Casimir bounds for Fe₈ as a sulfide-bridged singly bridged double cubane

Sites 1, 2, 3, 6, 7, 8 are Fe³⁺ (s = 5/2); sites 4, 5 are Fe²⁺ (s = 2). H = Σ J Sᵢ·Sⱼ over 13 bonds (model values, cm⁻¹):
J = 200 on 1–2, 1–3, 2–3, 6–7, 6–8, 7–8
J = 150 on 1–4, 2–4, 3–4, 4–5, 5–6, 5–7, 5–8
Bound E₀, the lowest of its 1,166,400 energies, by splitting H into solvable pieces.

Bounds are rounded outwards (lower ones down, upper ones up). Gaps, the slack and its shares come from the printed numbers.

If H is a sum of pieces, E₀ is at least the sum of their lowest eigenvalues. S(A) sums the spins on the sites A, so S(A)² = Σ s(s+1) + 2Σ Sᵢ·Sⱼ. Two such spins of sizes a and b, coupled to c (written a ⊗ b → c), have S(A)·S(B) = [c(c+1) − a(a+1) − b(b+1)]/2. Images are under the 72 symmetries generated by (2 3), (7 8), (6 7), (1 2) and (1 6)(2 7)(3 8)(4 5).

Minimizing each bond, E₀ ≥ −6×200×(5/2)×(5/2 + 1) − 6×150×2×(5/2 + 1) − 150×2×(2 + 1) = −17700. That would need S₄·S(1,2,3,5) = −3×7 − 6 = −27, below its minimum −21.

A star is a site with some of its neighbours. A linear program shares the couplings among stars:
  100 S₁·S(2,3,4) ≥ −100×(5/2)×(7 + 1) = −2000; likewise S₂·S(1,3,4), S₃·S(1,2,4), S₆·S(5,7,8), S₇·S(5,6,8) and S₈·S(5,6,7)
  25 S₄·S(1,2,5) ≥ −25×2×(7 + 1) = −400; likewise S₄·S(1,3,5), S₄·S(2,3,5), S₅·S(4,6,7), S₅·S(4,6,8) and S₅·S(4,7,8)
Pairs in several pieces get their full J: 2×100 = 200 on 1–2; 100 + 2×25 = 150 on 1–4; 6×25 = 150 on 4–5 (and pairs equivalent by symmetry). So E₀ ≥ −6×2000 − 6×400 = −14400. No weights do better: ⟨Sᵢ·Sⱼ⟩ = −7.5 on 1–2, 1–3, 2–3, 6–7, 6–8, 7–8; −5 on 1–4, 2–4, 3–4, 5–6, 5–7, 5–8; −6 on 4–5 obeys all such inequalities at this energy. But it makes S(1,2,3,4)² = 32.25 + 2×(−3×7.5 − 3×5) = −42.75, below its minimum 0.75.

Adding triangles and tetrahedra:
  75 S(1,2,3,4)² ≥ 75×(1/2)×(3/2) = 56.25; likewise S(5,6,7,8)²
  25 S(1,2,3)² ≥ 25×(1/2)×(3/2) = 18.75; likewise S(6,7,8)²
  150 S₄·S₅ ≥ −150×2×(2 + 1) = −900
Pairs in several pieces get their full J: 150 + 50 = 200 on 1–2 (and pairs equivalent by symmetry). Subtract the squares' s(s+1) terms, 600×8.75 + 150×6 = 6150. So E₀ ≥ 2×56.25 + 2×18.75 − 900 − 6150 = −6900. Bicliques such as S(1,2)·S(3,4) gain nothing.

S(A)², S(B)² and S(A)·S(B) commute, so mixed pieces are solvable too, bonded or not:
  75 S₄·S(1,2,3,5) + 17.5 S(1,2,3,5)² is least at 2 ⊗ 7/2 → 3/2: 75×(−9) + 17.5×15.75 = −399.375 [2 images]
  75 S₄·S(1,2,3) + 60 S(1,2,3)² is least at 2 ⊗ 3/2 → 1/2: 75×(−4.5) + 60×3.75 = −112.5 [2 images]
  −35 S₄·S(6,7,8) + 22.5 S(6,7,8)² is least at 2 ⊗ 3/2 → 7/2: −35×3 + 22.5×3.75 = −20.625 [2 images]
Pairs in several pieces get their full J: 120 + 45 + 35 = 200 on 1–2; 2×75 = 150 on 1–4, 4–5; 35 − 35 = 0 on 1–5 (and pairs equivalent by symmetry). Subtract the squares' s(s+1) terms, 35×6 + 600×8.75 = 5460. So E₀ ≥ −2×399.375 − 2×112.5 − 2×20.625 − 5460 = −6525.

Any state's mean energy bounds E₀ from above. A collinear state with 2, 3, 5, 6 down frustrates 1–4, 2–3, 5–6, 7–8 and gives −4×1250 − 4×750 − 600 + 2×750 + 2×1250 = −4600. In a coupled state Sᵢ acts as gᵢS(A) (projection theorem), with g = 1 at first. Joining A to B adds the energy K times the product S(A)·S(B), where K = Σ J gᵢgⱼ over the bonds between them:
  S₂ with S₃, 5/2 ⊗ 5/2 → 1: product (2 − 8.75 − 8.75)/2 = −7.75, K = 200, energy −1550; g scales by 1/2 and 1/2.
  S₆ with S₇, 5/2 ⊗ 5/2 → 4: product (20 − 8.75 − 8.75)/2 = 1.25, K = 200, energy 250; g scales by 1/2 and 1/2.
  S₁ with S(2,3), 5/2 ⊗ 1 → 3/2: product (3.75 − 8.75 − 2)/2 = −3.5, K = 2×200×(1/2) = 200, energy −700; g scales by (8.75 − 3.5)/3.75 = 7/5 and −2/5.
  S(6,7) with S₈, 4 ⊗ 5/2 → 3/2: product (3.75 − 20 − 8.75)/2 = −12.5, K = 2×200×(1/2) = 200, energy −2500; g scales by (20 − 12.5)/3.75 = 2 and −1.
  S(1,2,3) with S₅, 3/2 ⊗ 2 → 7/2: product (15.75 − 3.75 − 6)/2 = 3, K = 0, energy 0; g scales by (3.75 + 3)/15.75 = 3/7 and 4/7.
  S(1,2,3,5) with S₄, 7/2 ⊗ 2 → 3/2: product (3.75 − 15.75 − 6)/2 = −9, K = 150×(3/5) + 2×150×(−3/35) + 150×(4/7) = 150, energy −1350; g scales by (15.75 − 9)/3.75 = 9/5 and −4/5.
  S(1…5) with S(6,7,8), 3/2 ⊗ 3/2 → 0: product (0 − 3.75 − 3.75)/2 = −3.75, K = 2×150×(36/35) + 150×(−1)×(36/35) = 1080/7, energy −4050/7.
So E₀ ≤ −1550 + 250 − 700 − 2500 − 1350 − 4050/7 = −45000/7, with S = 0.

method | certified E₀ | relative gap to −6456.9
13 bonds | ≥ −17700.0 | 174%
+ 46 stars | ≥ −14400.0 | 123%
+ 10 triangles and tetrahedra | ≥ −6900.0 | 6.9%
+ 6 bicliques | ≥ −6900.0 | 6.9%
6 pieces as above | ≥ −6525.0 | 1.1%
SDP, ⟨O†O⟩ ≥ 0 for O linear in the spins (5 moments, <0.1 s) | ≥ −6825.1 | 5.7%
SDP, O quadratic (37 moments, <0.1 s) | ≥ −6484.4 | 0.43%
collinear | ≤ −4600.0 | 29%
coupled | ≤ −6428.5 | 0.44%
matrix-product state (4 multiplets kept, S = 0, 1 s) | ≤ −6456.9 | 0

Uncertified ⟨Sᵢ·Sⱼ⟩, averaged over images, in the matrix-product state (coupled state in brackets): −3.75 (−3.75) on 1–2, −1.39 (−1.29) on 1–4, −4.69 (−5.14) on 4–5. The last split's slack, −6456.9 + 6525 = 68.1, divides among its pieces by how far their means in that state (from unrounded correlations) exceed their minima:
piece | mean | minimum | share with images
75 S₄·S(1,2,3) + 60 S(1,2,3)² | −88.3 | −112.5 | 71%
75 S₄·S(1,2,3,5) + 17.5 S(1,2,3,5)² | −394.1 | −399.375 | 15%
−35 S₄·S(6,7,8) + 22.5 S(6,7,8)² | −16.0 | −20.625 | 14%